A one-dimensional cluster ABCD with contact forces

The real line holds one particle A of mass 2, one particle B of mass 3, one particle C of mass 2 and a fixed centre D. H = Σpᵢ²/2mᵢ + Σgᵢⱼδ(xᵢ − xⱼ) over six pairs (ħ = 1), where g(AB) = −1, g(AC) = −1, g(AD) = 1, g(BC) = −3, g(BD) = −2 and g(CD) = −3. Is ABCD stable, and where is the bottom E of its spectrum?

Decimal bounds, including those on the margin of stability, are rounded outwards (lower ones down, upper ones up). Percentages come from the printed bounds.

A pair of reduced mass μ has the cusp exp(−κ|x|), with κ = −μg: κ(AB) = 1 × 6/5 = 6/5, κ(AC) = 1 × 1 = 1, κ(AD) = −1 × 2 = −2, κ(BC) = 3 × 6/5 = 18/5, κ(BD) = 2 × 3 = 6 and κ(CD) = 3 × 2 = 6. So AB is bound at −½ × 6/5 × 1 = −3/5, AC is bound at −½ × 1 × 1 = −1/2, BC is bound at −½ × 18/5 × 3 = −27/5, BD is bound at −½ × 6 × 2 = −6 and CD is bound at −½ × 6 × 3 = −9.

Share each particle's kinetic energy equally among its attractive pairs (two for A, three for B, three for C), which then have reduced masses μ(AB) = 36/13, μ(AC) = 12/5, μ(BC) = 18/5, μ(BD) = 9 and μ(CD) = 6. Dropping the AD repulsion leaves E ≥ −Σμg²/2 = −4146/65 ≥ −63.7847.

Barta: E is at least the least Hψ/ψ of any positive ψ. The product ψ of the six cusps cancels every δ, and decays in each gap at the rate a = Σκ of the pairs spanning it. With vᵢ = −∂ᵢ ln ψ/mᵢ, the twelve orderings up to reflection have
ordering | a | v | Hψ/ψ = −Σ½mv² | probability, rounded to sum to 1
ABCD | 1/5, 43/5, 10 | −1/10, −14/5, −7/10, 0 | −613/50 | 0.1979
ABDC | 1/5, 43/5, 53/5 | −1/10, −14/5, 0, 53/10 | −1993/50 | 0.1867
ACBD | 1/5, 44/5, 10 | −1/10, −43/10, −2/5, 0 | −937/50 | 0.1934
ACDB | 1/5, 44/5, 54/5 | −1/10, −43/10, 0, 18/5 | −1897/50 | 0.1791
ADBC | 1/5, 71/5, 53/5 | −1/10, 0, 6/5, 53/10 | −1513/50 | 0.1131
ADCB | 1/5, 71/5, 54/5 | −1/10, 0, 17/10, 18/5 | −1117/50 | 0.1110
BACD | 54/5, 43/5, 10 | −18/5, 11/10, −7/10, 0 | −1057/50 | 0.0037
BADC | 54/5, 43/5, 53/5 | −18/5, 11/10, 0, 53/10 | −2437/50 | 0.0035
BCAD | 54/5, 71/5, 10 | −18/5, −17/10, 21/10, 0 | −1337/50 | 0.0022
BDAC | 54/5, 44/5, 53/5 | −18/5, 0, −9/10, 53/10 | −2417/50 | 0.0034
CABD | 53/5, 44/5, 10 | −53/10, 9/10, −2/5, 0 | −1457/50 | 0.0037
CBAD | 53/5, 71/5, 10 | −53/10, −6/5, 21/10, 0 | −1733/50 | 0.0023
The least value, in BADC, proves E ≥ −2437/50 = −48.7400. The probabilities go as 1/Πa, and averaging with their unrounded values gives E ≤ −26.8472.

The v need not be a gradient. Squaring ∂ᵢ + mᵢvᵢ proves E ≥ −max Σ½mv² whenever the separation speeds of two neighbours, before and after their exchange, add up to at least −2g: 2 for AB, 2 for AC, −2 for AD, 6 for BC, 4 for BD and 6 for CD. The centre D keeps v = 0. The optimum rounds to this, with v reversed and negated in mirror images.
ordering | v | Σ½mv²
ABCD | −1.62, −3.95, −1.84, 0 | 29.41375
ABDC | −0.94, −2.74, 0, 4.16 | 29.4506
ACBD | −1.49, −5.02, −1.13, 0 | 29.33585
ACDB | −0.96, −4.02, 0, 2.87 | 29.43735
ADBC | −0.58, 0, 1.26, 5.16 | 29.3434
ADCB | −0.7, 0, 1.98, 4.08 | 29.38
BACD | −4.15, 0.18, −1.91, 0 | 29.51425
BADC | −2.79, 1.01, 0, 4.09 | 29.42435
BCAD | −3.67, −1.39, 2.7, 0 | 29.42545
BDAC | −2.82, 0, −0.99, 4.07 | 29.4736
CABD | −5.22, 0.31, −1.18, 0 | 29.4331
CBAD | −4.63, −0.91, 2.58, 0 | 29.33545
In ABDC, for instance, AB has −1.8 + 3.8 = 2 with BADC, BD has 2.74 + 1.26 = 4 with ADBC and DC has 4.16 + 1.84 = 6 with ABCD. Hence E ≥ −29.51425.

For an upper bound, let the rate in a gap depend freely on the two groups that it separates: a = 1.5 for A–BCD, 10.3 for B–ACD, 9.6 for C–ABD, 13.6 for D–ABC, 10.5 for AB–CD, 10.1 for AC–BD and 14.3 for AD–BC.
ordering | probability | v | Σ½mv² | contacts Σga
ABCD | 0.1284 | −0.75, −3, −1.55, 0 | 16.47 | −1.5 − 31.5 − 40.8 = −73.8
ABDC | 0.1819 | −0.75, −3, 0, 4.8 | 37.10 | −1.5 − 21 − 28.8 = −51.3
ACBD | 0.1335 | −0.75, −4.3, −7/6, 0 | 21.09 | −1.5 − 30.3 − 27.2 = −59
ACDB | 0.1762 | −0.75, −4.3, 0, 103/30 | 36.73 | −1.5 − 30.3 − 20.6 = −52.4
ADBC | 0.1335 | −0.75, 0, 47/30, 4.8 | 27.28 | 1.5 − 28.6 − 28.8 = −55.9
ADCB | 0.1245 | −0.75, 0, 2, 103/30 | 22.24 | 1.5 − 42.9 − 30.9 = −72.3
BACD | 0.0187 | −103/30, −0.1, −1.55, 0 | 20.09 | −10.3 − 10.5 − 40.8 = −61.6
BADC | 0.0265 | −103/30, −0.1, 0, 4.8 | 40.73 | −10.3 + 10.5 − 28.8 = −28.6
BCAD | 0.0137 | −103/30, −2, 0.35, 0 | 21.80 | −30.9 − 14.3 + 13.6 = −31.6
BDAC | 0.0275 | −103/30, 0, 0.25, 4.8 | 40.78 | −20.6 + 10.1 − 9.6 = −20.1
CABD | 0.0209 | −4.8, −0.25, −7/6, 0 | 25.14 | −9.6 − 10.1 − 27.2 = −46.9
CBAD | 0.0147 | −4.8, −47/30, 0.35, 0 | 26.84 | −28.8 − 14.3 + 13.6 = −29.5
The unrounded entries give E ≤ −28.3273, and sums of 3, 8 and 24 such functions give −28.4668, −28.6438 and −28.7472 (1.3 s).

Against E ≤ −28.7472, relative gaps are 122% for shared kinetic energy, 70% for Barta and 2.3% for the unrounded v, whose bound is −29.4084 (30 ms). Dropping the AD repulsion lowers that to −31.193. Uncertified, the optimum's multipliers (and the trial state) give probability 0.193 (0.189) to ABDC, 0.189 (0.185) to ACDB and 0.137 (0.137) to ADBC, the trial state's three likeliest orderings, while ⟨δ⟩ is 1.83 (1.50) for AB, 1.86 (1.45) for AC, 1.19 (1.26) for AD, 5.84 (5.68) for BC, 7.89 (8.01) for BD and 7.67 (7.59) for CD.

The same bound on the fragments gives thresholds of at least −28.2230 for A + BCD, −48/5 for AB + CD, at least −9.2278 for B + ACD, at least −7.5313 for D + ABC, −13/2 for AC + BD, at least −6.2656 for C + ABD and −27/5 for AD + BC. So ABCD is stable, by at least 0.5242, or about 1.8% of |E|.